Closing an energy window from both sides: the valence electrons of NiH₃ with its Ni–H2, Ni–H3 and Ni–H4 bonds stretched to 2.70 Å

NiH₃, trigonal planar at the metal, with its Ni–H2, Ni–H3 and Ni–H4 bonds stretched from 1.52 to 2.70 Å. It lies in the xz plane. We keep 13 electrons in 9 localized ROHF/def2-SVP orbitals of the doublet, and freeze the other 18. Filled in the mean field: 1 = d(Ni), 2 = dyz(Ni), 3 = dxy(Ni), 4 = d′(Ni), 5 = σ(Ni–H3), 6 = σ(Ni–H4). Half filled: 7 = s(H2). Empty: 8 = dxz(Ni), 9 = σ*(H3–Ni–H4).

H = Σ h_pq E_pq + ½ Σ (pq|rs)(E_pq E_rs − δ_qr E_ps), where E_pq = a_p†a_q + b_p†b_q, and a and b annihilate up and down electrons. Our bounds are for this finite model, defined by these rounded integrals, with h_pq = h_qp, (pq|rs) = (qp|rs) = (rs|pq) and all others zero. Repulsion integrals under 8 were replaced by their mean field. All energies are in millihartree.
h11 = −8722, h22 = −8653, h33 = −8661, h44 = −8626, h55 = −3263, h66 = −3263, h77 = −2729, h88 = −8337, h99 = −3382, h15 = 4, h16 = 4, h17 = 142, h19 = −66, h45 = −6, h46 = −6, h47 = 57, h49 = 137, h56 = −258, h57 = −10, h58 = 536, h59 = 548, h67 = −10, h68 = −536, h69 = 548, h79 = 28
(11|11) = 1045, (11|22) = 956, (11|33) = 955, (11|44) = 939, (11|55) = 264, (11|66) = 264, (11|77) = 202, (11|88) = 948, (11|99) = 293, (22|22) = 1025, (22|33) = 947, (22|44) = 965, (22|55) = 261, (22|66) = 261, (22|77) = 201, (22|88) = 906, (22|99) = 292, (33|33) = 1027, (33|44) = 968, (33|55) = 263, (33|66) = 263, (33|77) = 197, (33|88) = 907, (33|99) = 292, (44|44) = 1017, (44|55) = 261, (44|66) = 261, (44|77) = 198, (44|88) = 891, (44|99) = 292, (55|55) = 387, (55|66) = 155, (55|77) = 140, (55|88) = 266, (55|99) = 269, (66|66) = 387, (66|77) = 140, (66|88) = 266, (66|99) = 269, (77|77) = 604, (77|88) = 199, (77|99) = 167, (88|88) = 939, (88|99) = 292, (99|99) = 280
(12|12) = 40, (13|13) = 41, (14|14) = 46, (18|18) = 21, (23|23) = 40, (24|24) = 28, (28|28) = 37, (34|34) = 27, (38|38) = 37, (48|48) = 43, (58|58) = 12, (59|59) = 81, (68|68) = 12, (69|69) = 81, (79|79) = 12, (89|89) = 9
(11|17) = −24, (11|19) = 11, (11|47) = −8, (11|49) = −19, (11|56) = 29, (11|58) = −69, (11|59) = −69, (11|68) = 69, (11|69) = −69, (22|14) = 20, (22|17) = −21, (22|19) = 8, (22|47) = −9, (22|49) = −19, (22|56) = 30, (22|58) = −66, (22|59) = −69, (22|68) = 66, (22|69) = −69, (33|14) = −21, (33|17) = −21, (33|19) = 10, (33|47) = −8, (33|49) = −20, (33|56) = 29, (33|58) = −66, (33|59) = −69, (33|68) = 66, (33|69) = −69, (44|17) = −21, (44|19) = 9, (44|47) = −9, (44|49) = −20, (44|56) = 30, (44|58) = −64, (44|59) = −69, (44|68) = 64, (44|69) = −69, (55|56) = −10, (55|57) = −26, (55|58) = 12, (55|59) = 86, (55|68) = 9, (55|69) = −41, (55|79) = −14, (55|89) = 22, (66|56) = −10, (66|58) = −9, (66|59) = −41, (66|67) = −26, (66|68) = −12, (66|69) = 86, (66|79) = −14, (66|89) = −22, (77|17) = 8, (77|56) = 13, (77|57) = 36, (77|59) = −20, (77|67) = 36, (77|69) = −20, (77|79) = 59, (88|17) = −21, (88|19) = 9, (88|49) = −19, (88|56) = 27, (88|58) = −68, (88|59) = −64, (88|68) = 68, (88|69) = −64, (99|57) = −8, (99|59) = 19, (99|67) = −8, (99|69) = 19, (99|79) = −13
(12|24) = −11, (12|38) = 17, (13|28) = −18, (13|34) = 10, (23|48) = 20, (24|38) = −10, (28|34) = −10, (56|59) = −16, (56|69) = −16, (57|59) = −14, (58|59) = 20, (59|69) = −11, (59|89) = 15, (67|69) = −14, (68|69) = −20, (69|89) = −15

We want a narrow window on the energy E of the lowest doublet. Is the lower bound or the trial state more at fault? The variational 2-RDM (two-electron reduced density matrix) lower bound, or bootstrap, is a semidefinite program. Its unknowns are the one- and two-body moments (expectation values), and it minimizes ⟨H⟩ under conditions that the true state meets. The moments that it finds, the minimizer, need not be those of any state. They can be taken real, and averaged over spin rotations and the changes of orbitals' signs that leave H unchanged. For an open shell, averaging over rotations makes the program smaller but the bound weaker. We start with the sum rules ⟨N⟩ = 13, ⟨E_pq N⟩ = 13⟨E_pq⟩ and ⟨S²⟩ = ¾, and with ⟨O†O⟩ ≥ 0 for every O that removes two electrons (the P condition), adds two (Q) or moves one (G). At each step we try further conditions, going on to larger ones, up to a limit, if none gains much. We shortlist them by their results, and from that list keep the cheapest that gains at least two thirds as much as the best. We then try some larger trial states, and take the smallest that would gain more than that condition did. As if full CI were out of reach, we allow at most 1606 coefficients.

For orbital 1, say, α1 = a1†a1, β1 = b1†b1, α1′ = 1 − α1, n1 = E11, m1 = 2 − n1, q1 = n1 − 1, S1 is its spin, and z1, s1 and d1 project on zero, single and double occupation. A configuration lists the number of electrons in each orbital. The upper bound comes from a cheap configuration-interaction (CI) trial state, here CI in the configurations 221222110, 221220112, 221202112, 212122120, 112222120, 221211112, 221220121 and 221202121, at −46698.403. Its main configurations, with their weights rounded down, are 221222110 87.2%, 212122120 5.2%, 221220112 2.3%, 221202112 2.3%, 112222120 1.9%, 221211112 0.46%. We start from the minimizer's likeliest configuration, and add others, now and later, in order of their gains in perturbation theory. Numbers are computed in floating point unless they are called proved. Proved bounds are rounded outwards. Unproved energies and gains can be off by 1 in their last digit, as we round them so that they add up. Working uses the printed numbers, an expectation value given without working uses the unrounded moments, and a 0 may be a small number rounded.

Step 1. P, Q and G give −46738.437, which leaves a gap of 40.034. We show a few of the moments, rounded, in units of 10⁻⁴. We mostly pick ones that differ a lot from the trial state's, or that a test below depends on.
moment | meaning | trial state | minimizer
d9 | σ*(H3–Ni–H4) doubly occupied | 514 | 1336
m3 | holes in dxy(Ni) | 9275 | 4063
m5n9 | holes in σ(Ni–H3) times electrons in σ*(H3–Ni–H4) | 1059 | 3415
m6n9 | holes in σ(Ni–H4) times electrons in σ*(H3–Ni–H4) | 1059 | 3415
S7·S8 | spin correlation of s(H2) and dxz(Ni) | −4619 | −136
S7·S9 | spin correlation of s(H2) and σ*(H3–Ni–H4) | −15 | −1009
E97 | an electron from s(H2) to σ*(H3–Ni–H4) | 0 | −575
Against the trial state, the minimizer changes the terms of H that move no electrons by +75.50. Among the others, it saves most on moving an electron from s(H2) to σ*(H3–Ni–H4) (−18.60), then an electron from σ(Ni–H3) to dxz(Ni) (−13.63), then an electron from σ(Ni–H4) to dxz(Ni) (−13.63).

Erdahl's T1 condition is ⟨O†O + OO†⟩ ≥ 0 for any sum O of products of three annihilators. The three-body terms cancel. T2 is like T1, but for products of a creator followed by two annihilators. The negative eigenvalues of the whole T1 matrix, over spin orbitals, add up to −7931 in those units, with most weight on products of the orbitals 569 (19%), 579 (9%), 679 (9%) and 589 (5%). Those of T2 add up to −62264, led by 9†79 (5%), 7†59 (3%), 7†69 (3%) and 9†89 (3%).

To find the numbered tests, we scan thousands of simple inequalities at the minimizer, and pick a few that it breaks, favouring short ones with a large estimated gain.

(1) W = 2 S7·S9 + S8·S9 vanishes unless σ*(H3–Ni–H4) has an unpaired electron. If only orbital 7 has one too, W ≥ −3/2, and if only 8 has, W ≥ −¾. If both have, W is ¾ in the quartet and −¾ ± ½√3 in the doublets. So, rounding down, W ≥ −(13/8) s9.
⟨(13/8) s9 + 2 S7·S9 + S8·S9⟩ = (13/8)(574) + 2(−1009) + (−379) ≈ −1464, which is impossible. The trial state gives 20.

(2) X = m5 + m6 − q7 − n9, or 5 less the electrons in σ(Ni–H3), σ(Ni–H4), s(H2) and σ*(H3–Ni–H4), takes integer values, so X² ≥ X.
⟨X⟩ = ⟨m5 + m6 − q7 − n9⟩ = 2753 + 2753 − 461 − 3246 = 1799
⟨X²⟩ = ⟨1 + m5 + m6 + n9 + 2 z5 + 2 z6 − s7 + 2 d9 + 2 m5m6 − 2 m5q7 − 2 m5n9 − 2 m6q7 − 2 m6n9 + 2 q7n9⟩ = 10000 + 2753 + 2753 + 3246 + 2(574) + 2(574) − 9376 + 2(1336) + 2(765) − 2(516) − 2(3415) − 2(516) − 2(3415) + 2(421) = 992
⟨½X(X − 1)⟩ = ½(992) − ½(1799) = −403.5, which is impossible. The trial state gives 0.

Braces limit O to some orbitals. Three sets in braces give the orbitals for each of O's three factors. Doublet or quartet limits O to that spin. We can ask that a few orbitals have a positive reduced density matrix, with only the electron numbers and spins that the other orbitals can complete. Its higher moments are new unknowns, shared with any other condition on those orbitals.
A condition's cost is its number of Lagrange multipliers: one for an equation or inequality, and r(r + 1)/2 for each spin block with r rows, which makes 10044 for P, Q and G. Its least eigenvalue is that of its matrix at the current minimizer, in the moments' units, with a row for each distinct product of operators. Its gain is the rise in the bound when we add it and solve again. A density matrix has a row for each allowed state. Higher moments are chosen to make the least eigenvalue as large as possible, even where kept conditions share them.
To search for good orbitals for a type of condition, we estimate the gains of many choices, solve with up to three of the most promising, and list the best. Other candidates may just take the orbitals of a numbered test. In all we solve with 10 conditions, and list 7.
condition | cost | least eigenvalue | gain
(2) alone | 1 | – | 2.013
density matrix of {7,8,9} | 104 | −29 | 2.932
T2 on {9}†{7,9}{1,5,6,7,9} | 164 | −446 | 1.897
quartet T2 on {7,8,9}†{5,7,9}{6,7,9} | 171 | −474 | 1.423
doublet T1 on {5,6}{5,7,9}{6,7,9} | 171 | −310 | 1.617
T1 on {5,6,8,9} | 220 | −347 | 3.001
(1) for every choice of orbitals | 504 | – | 1.019
We keep (2) alone, and the gap falls to 38.021.

We can also lower the upper bound. The trial state has 19 coefficients, one for each spin-adapted configuration, and we try some with more.
trial state | coefficients | fall in energy
the same CI with 221221111, 221212111, 212120122, 212102122, 221220211, 221202211, 221221102 and 221212102 added | 41 | 8.692
CI with at most one singly occupied orbital | 252 | −63.970
CI with at most three singly occupied orbitals | 1260 | 6.214
CISDT (up to three electrons moved from 221222110) | 1315 | 13.037
We move to the same CI with 221221111, 221212111, 212120122, 212102122, 221220211, 221202211, 221221102 and 221212102 added, at −46707.095, and the gap falls to 29.329.

Step 2.
moment | meaning | trial state | minimizer
m3 | holes in dxy(Ni) | 9025 | 3707
S7·S8 | spin correlation of s(H2) and dxz(Ni) | −4460 | −222
S7·S9 | spin correlation of s(H2) and σ*(H3–Ni–H4) | −7 | −1306
E97 | an electron from s(H2) to σ*(H3–Ni–H4) | −135 | −855
E97m7 | an electron from s(H2) to σ*(H3–Ni–H4), times holes in s(H2) | 0 | 750

The negative eigenvalues of T1 add up to −7812, led by 569 (14%), 579 (10%), 679 (10%) and 589 (9%). Those of T2 add up to −60105, led by 9†79 (5%), 7†59 (3%), 7†69 (3%) and 9†89 (3%).

(3) This tests the amplitude for moving an electron from s(H2) to σ*(H3–Ni–H4) with the T2 operators u = b9†a7b7, v = b9†b7a9 and w = α9a7, writing (u,v) for ⟨u†v + vu†⟩.
(u,u) = ⟨α7β7β9′ + α7′β7′β9⟩ = ⟨β9 + α7β7 − α7β9 − β7β9⟩ = 1920 + 696 − 1491 − 620 = 505
(v,v) = ⟨β7α9β9′ + β7′α9′β9⟩ = ⟨β9 + β7α9 − β7β9 − α9β9⟩ = 1920 + 1491 − 620 − 1462 = 1329
(w,w) = ⟨α7α9 + α7′α9⟩ = ⟨α9⟩ = 1920
(u,v) = ⟨−a9†a7β7 + a9†a7β9⟩ = −(−803) + 226 = 1029
(u,w) = ⟨−b9†b7α9⟩ = −226
(v,w) = ⟨−a7†b9†b7a9⟩ = −871
For O = 4u − 3v − w, (O,O) = 16(505) + 9(1329) + 1920 − 24(1029) − 8(−226) + 6(−871) = −6153, which is impossible. The trial state gives 1431.

(4) The spin of s(H2) can couple to σ*(H3–Ni–H4) only while that holds one electron, and S7·S9 is −¾ in a singlet and ¼ in a triplet. So S7·S9 ≥ −¾ s9.
⟨¾ s9 + S7·S9⟩ = ¾(917) + (−1306) ≈ −618, which is impossible. The trial state gives 131. Mixing in 618/749 ≈ 83% of the trial state would repair it, so alone it can close at most that much of the gap.

Three-positivity is ⟨O†O⟩ ≥ 0 for every O with terms of degree one and three, with the three-body moments as new unknowns.
We solve with 12 conditions, and list 8.
condition | cost | least eigenvalue | gain
(4) alone | 1 | – | 0.666
(4) for every choice of orbitals | 72 | – | 0.666
(3) for every choice of orbitals | 72 | – | 1.464
density matrix of {4,7,9} | 104 | −32 | 3.261
T1 on {5,6,8,9} | 220 | −299 | 2.392
T2 on {4,5,9}†{6,7}{7,9} | 276 | −519 | 2.275
T1 on {5,6,7,8,9} | 875 | −344 | 6.053
three-positivity on {4,7,9} | 1094 | −236 | 3.139
We keep T1 on {5,6,7,8,9}, and the gap falls to 23.276.

trial state | coefficients | fall in energy
the same CI with 212111122, 221222011, 221211211, 212121121 and 212112121 added | 63 | 1.534
CI with a fixed number of electrons in each group of orbitals (3 in {1,8}, 3 in {2,7}, 3 in {3,4}, 2 in {5}, 2 in {6,9}) | 72 | −20.183
multireference CISD (up to two electrons moved from 221222110 or 212122120) | 780 | 3.620
CISDT (up to three electrons moved from 221222110) | 1315 | 4.345
The condition gained more, so the trial state stays.

Step 3. The unit is now 10⁻³.
moment | meaning | trial state | minimizer
d9 | σ*(H3–Ni–H4) doubly occupied | 78 | 121
m3 | holes in dxy(Ni) | 902 | 335
S7·S8 | spin correlation of s(H2) and dxz(Ni) | −446 | −125
S7·S9 | spin correlation of s(H2) and σ*(H3–Ni–H4) | −1 | −143
E97 | an electron from s(H2) to σ*(H3–Ni–H4) | −14 | −144
Against the trial state, the minimizer changes the terms of H that move no electrons by +74.17. Among the others, it saves most on moving an electron from s(H2) to σ*(H3–Ni–H4) (−26.63), then an electron from σ(Ni–H3) to dxz(Ni) (−15.43), then an electron from σ(Ni–H4) to dxz(Ni) (−15.43).

The negative eigenvalues of T1 add up to −411, led by 579 (12%), 679 (12%), 569 (11%) and 599 (6%). Those of T2 add up to −5195, led by 9†79 (5%), 9†49 (2%), 7†59 (2%) and 7†69 (2%).

(5) The spin of σ*(H3–Ni–H4) can't pair fully with d′(Ni) and s(H2) at once. They have spin j ≤ 1, and its product with a spin ½ is at least −(j + 1)/2. So S9·(S4 + S7) ≥ −s9.
⟨s9 + S4·S9 + S7·S9⟩ = 130 + (−47) + (−143) = −60, which is impossible. The trial state gives 17.7.

(6) This tests the spins and occupations of d′(Ni), s(H2) and σ*(H3–Ni–H4) with the T2 operators u = b9†a7a9 and v = b4†a4a7.
(u,u) = ⟨α7α9β9′ + α7′α9′β9⟩ = ⟨β9 + α7α9 − α7β9 − α9β9⟩ = 186 + 48 − 143 − 121 = −30, which is already impossible
(v,v) = ⟨α4β4′α7 + α4′β4α7′⟩ = ⟨α4′ − α4′β4′ − α4′α7 + β4′α7⟩ = 185 − 2 − 120 + 62 = 125
(u,v) = ⟨a4†b9†b4a9⟩ = 31
For O = 5u − v, (O,O) = 25(−30) + 125 − 10(31) = −935, which is impossible. The trial state gives 233.

We solve with 23 conditions, and list 9. From a long list like this one we also drop some at random, but never the best of all.
condition | cost | least eigenvalue | gain
density matrix of {4,7,9} | 104 | −3.0 | 1.386
(5) for every choice of orbitals | 252 | – | 0.388
(6) for every choice of orbitals | 504 | – | 0.588
three-positivity on {4,7,9} | 1094 | −20 | 1.246
T1 on {6,7,9}{1,4,5,7,9}{5,6,7,8,9} | 3332 | −26 | 1.828
doublet T1 on {5,6,7,9}{5,6,8,9}{1,4,5,7,8,9} | 3741 | −30 | 2.279
T1 on {5,6,7,9}{5,6,8,9}{1,4,5,6,7,8} | 4206 | −30 | 2.490
T2 on {4,5,6,8,9}†{7,8,9}{5,6,7,8} | 6085 | −43 | 2.039
T1 on {1,4,5,6,7,8,9} | 6958 | −31 | 2.700
We keep T1 on {6,7,9}{1,4,5,7,9}{5,6,7,8,9}, and the gap falls to 21.448.

trial state | coefficients | fall in energy
the same CI with 212111122 and 221222011 added | 48 | 0.539
the same CI with 212111122, 221222011, 221211211, 212121121 and 212112121 added | 63 | 1.534
CISD (up to two electrons moved from 221222110) | 495 | −1.126
multireference CISD (up to two electrons moved from 221222110, 212122120 or 221220112) | 1046 | 3.808
We move to multireference CISD (up to two electrons moved from 221222110, 212122120 or 221220112), at −46710.903, and the gap falls to 17.640.

Step 4. The unit is now 10⁻⁴.
moment | meaning | trial state | minimizer
d9 | σ*(H3–Ni–H4) doubly occupied | 952 | 1192
m3 | holes in dxy(Ni) | 8604 | 4262
S7·S8 | spin correlation of s(H2) and dxz(Ni) | −4226 | −1004
S7·S9 | spin correlation of s(H2) and σ*(H3–Ni–H4) | −9 | −1256
E97 | an electron from s(H2) to σ*(H3–Ni–H4) | −75 | −1329

The negative eigenvalues of T1 add up to −1149, led by 277 (16%), 279 (15%), 569 (10%) and 579 (8%). Those of T2 add up to −40707, led by 9†79 (5%), 9†89 (2%), 9†69 (2%) and 9†59 (2%).

(7) This tests the spins and occupations of d′(Ni), s(H2) and σ*(H3–Ni–H4) with the T2 operators u = b9†a7a9, v = b4†a1a9 and w = b4†a4a7.
(u,u) = ⟨α7α9β9′ + α7′α9′β9⟩ = ⟨β9 + α7α9 − α7β9 − α9β9⟩ = 1792 + 501 − 1338 − 1192 = −237, which is already impossible
(v,v) = ⟨α1β4′α9 + α1′β4α9′⟩ = ⟨α1′ − α1′β4′ − α1′α9 + β4′α9⟩ = 767 − 14 − 101 + 384 = 1036
(w,w) = ⟨α4β4′α7 + α4′β4α7′⟩ = ⟨α4′ − α4′β4′ − α4′α7 + β4′α7⟩ = 1464 − 11 − 1062 + 405 = 796
(u,v) = ⟨−a1†b9†b4a7⟩ = −397
(u,w) = ⟨a4†b9†b4a9⟩ = 280
(v,w) = ⟨a1†a9†a7a4⟩ = −408
For O = 5u + v − w, (O,O) = 25(−237) + 1036 + 796 + 10(−397) − 10(280) − 2(−408) = −10047, which is impossible. The trial state gives 4262.

We solve with 9 conditions, and list 6.
condition | cost | least eigenvalue | gain
(7) with any coefficients | 6 | −375 | 0.708
T2 on {4,9}†{1,7}{4,9} | 172 | −375 | 0.725
density matrix of {1,4,7,9} | 847 | −9.5 | 1.504
doublet T1 on {4,5,6,7}{4,5,7,8,9}{5,6,7,8,9} | 2346 | −64 | 0.466
quartet T2 on {1,4,5,6,7,8,9}†{4,6,7,9}{5,6,7,9} | 2485 | −426 | 1.557
T1 on {1,4,5,6,7,8,9} | 6958 | −80 | 0.872
We keep the density matrix of {1,4,7,9}, and the gap falls to 16.136.

trial state | coefficients | fall in energy
the same CI with 112202122, 112211122 and 112220221 added | 1055 | 0.265
the same CI with 112202122, 112211122, 112220221, 112212112, 212011222, 212101222, 212020222 and 212110222 added | 1067 | 0.344
CISDT (up to three electrons moved from 221222110) | 1315 | 0.537
The condition gained more, so the trial state stays.

We stop here, at our limit of four steps.

T2′ extends T2 by letting each of its two squares add its own single annihilators, on any of the same orbitals, to O.
These four additions cost 5055. Leaving out each addition in turn would lose 1.397, 0.730, 1.062 and 1.504. For comparison, with the last trial state, P, Q and G would leave 18.075 with all of T1 at a cost of 32490, or 8.222 with all of T2′ at a cost of 332028.

For the member of the multiplet with Sz = S, which S₊ annihilates, instead of the average over rotations, P, Q and G alone would cost 29151 and leave an energy gap of 24.420.

For the conditions that we kept, the Lagrange multipliers write H as a constant plus terms with nonnegative expectation values (a sum-of-squares certificate, too long to print). Rounding them and the trial state, checking in exact arithmetic and rounding the result outwards proves −46727.039 ≤ E ≤ −46710.903.
Evaluating the certificate in the trial state shows where the remaining gap is, rounded so as to add up: 5.578 in Q, 6.165 in G, 0.412 in (2), 1.461 in T1 on {5,6,7,8,9}, 2.047 in T1 on {6,7,9}{1,4,5,7,9}{5,6,7,8,9} and 0.473 in the density matrix of {1,4,7,9}. The other condition has under 0.001. Full CI, which is affordable here, gives −46711.559, so 0.656 of the gap is the trial state's own error.